The Neumann gap of a polyomino of 20 squares

· · · · A · · ·
· · · B C · · ·
· D · E F G H I
J K L M N O · ·
· P Q R · · · ·
· S T · · · · ·

With ∂ψ/∂n = 0 on the boundary of these 20 unit squares, the continuum −∇² has λ₁ = 0. Bound λ₂. Refine the bounds with high-order elements.

Bounds are rounded outwards (lower ones down, upper ones up). Widths come from the printed bounds.

Let m be the mean of ψ on a square. Over adjacent pairs, Σ(m − m′)² ≤ ∫|∇ψ|², and the variance within the squares is at most ∫|∇ψ|²/π². Adding the variances between and within them gives 1/λ₂ ≤ 1/a + 1/π², where a is the gap of the squares' graph Laplacian.

Dropping CF, FN, GO, PQ, QR and ST leaves a tree. Join every pair of squares by its path. By Cauchy–Schwarz, 20/a is at most the largest total length of the paths through one link.

link | smaller side | sizes | each side's summed distances to it | total length
EM | ABCEFGHI | 8, 12 | 16, 25 | 8×12 + 12×16 + 8×25 = 488
LM | DJKLPQST | 8, 12 | 13, 28 | 8×12 + 12×13 + 8×28 = 476
KL | DJKPS | 5, 15 | 5, 43 | 5×15 + 15×5 + 5×43 = 365
EF | FGHI | 4, 16 | 6, 43 | 4×16 + 16×6 + 4×43 = 332
FG | GHI | 3, 17 | 3, 59 | 3×17 + 17×3 + 3×59 = 279
BE | ABC | 3, 17 | 3, 47 | 3×17 + 17×3 + 3×47 = 243
GH | HI | 2, 18 | 1, 76 | 2×18 + 18×1 + 2×76 = 206
BC | AC | 2, 18 | 1, 64 | 2×18 + 18×1 + 2×64 = 182
KP | PS | 2, 18 | 1, 60 | 2×18 + 18×1 + 2×60 = 174
LQ | QT | 2, 18 | 1, 50 | 2×18 + 18×1 + 2×50 = 154
MN | NO | 2, 18 | 1, 46 | 2×18 + 18×1 + 2×46 = 146
HI | I | 1, 19 | 0, 94 | 19 + 94 = 113
AC | A | 1, 19 | 0, 82 | 19 + 82 = 101
PS | S | 1, 19 | 0, 78 | 19 + 78 = 97
QT | T | 1, 19 | 0, 68 | 19 + 68 = 87
NO | O | 1, 19 | 0, 64 | 19 + 64 = 83
DK | D | 1, 19 | 0, 62 | 19 + 62 = 81
JK | J | 1, 19 | 0, 62 | 19 + 62 = 81
MR | R | 1, 19 | 0, 48 | 19 + 48 = 67

So a ≥ 5/122 and λ₂ ≥ 0.0408. The full Laplacian has the diagonal (1, 2, 3, 1, 3, 4, 3, 2, 1, 1, 4, 3, 4, 3, 2, 3, 4, 2, 2, 2). With 0.121 taken off it, the pivots are 0.879, 1.88, 1.21, 0.879, 2.11, 2.07, 2.40, 1.46, 0.195, 0.879, 1.60, 2.26, 2.63, 1.34, −1.12, 2.08, 2.64, 1.45, 1.21, 0.012. Only O's is negative, so a > 0.121 and λ₂ ≥ 0.119. From above, try a bilinear ψ with these corner values:

  ·   ·   ·   ·  13  13   ·   ·   ·
  ·   ·   ·  10  12  12   ·   ·   ·
  · −17 −18   8   9  12  18  22  24
−19 −18 −15  −2   5  11  16  22  24
−19 −17 −13  −8   0  10  13   ·   ·
  · −16 −15 −11  −7   ·   ·   ·   ·
  · −16 −15 −15   ·   ·   ·   ·   ·

Summed from A to T, ∫|∇ψ|² = (6 + 52 + 36 + 28 + 426 + 168 + 196 + 160 + 24 + 16 + 88 + 574 + 520 + 454 + 124 + 48 + 160 + 382 + 6 + 64)/6 = 1766/3, ∫ψ² = (5628 + 3448 + 4572 + 10414 + 1104 + 3162 + 7408 + 13768 + 19056 + 11998 + 8974 + 3520 + 316 + 1744 + 5686 + 8394 + 5050 + 1708 + 8652 + 7084)/36 = 65843/18 and ∫ψ = −5/4. Without its mean, ψ gives λ₂ ≤ 0.161. On triangles of diameter h, Crouzeix–Raviart elements with Liu's correction, and conforming linear ones, give these lower and upper bounds:

h | edges | lower | upper | width/upper | time
1 | 135 | 0.130 | 0.163 | 20% | 10 ms
1/2 | 510 | 0.139 | 0.152 | 8.6% | 30 ms
1/4 | 1980 | 0.1428 | 0.1479 | 3.4% | 50 ms
1/8 | 7800 | 0.1443 | 0.1463 | 1.4% | 0.4 s (also bounding λ₃ to λ₆)

The finest mesh also proves λ₃ ≥ ρ = 0.347. For a normalized trial state u of energy Λ < ρ and a field σ with div σ = −Λu and σ·n = 0 on the walls, let η² = ∫|σ − ∇u|². Lehmann–Goerisch gives 1/λ₂ ≤ 1/Λ + ρη²/(Λ²(ρ − Λ)).

degree | triangles | η² | lower | upper Λ | width/upper | time
2 | 80 | 0.00385 | 0.1415 | 0.1480 | 4.4% | 20 ms
3 | 296, graded | 5.04×10⁻⁵ | 0.145222 | 0.145309 | 0.060% | 60 ms
4 | 512, graded | 1.4×10⁻⁶ | 0.1452712 | 0.1452737 | 0.0017% | 0.1 s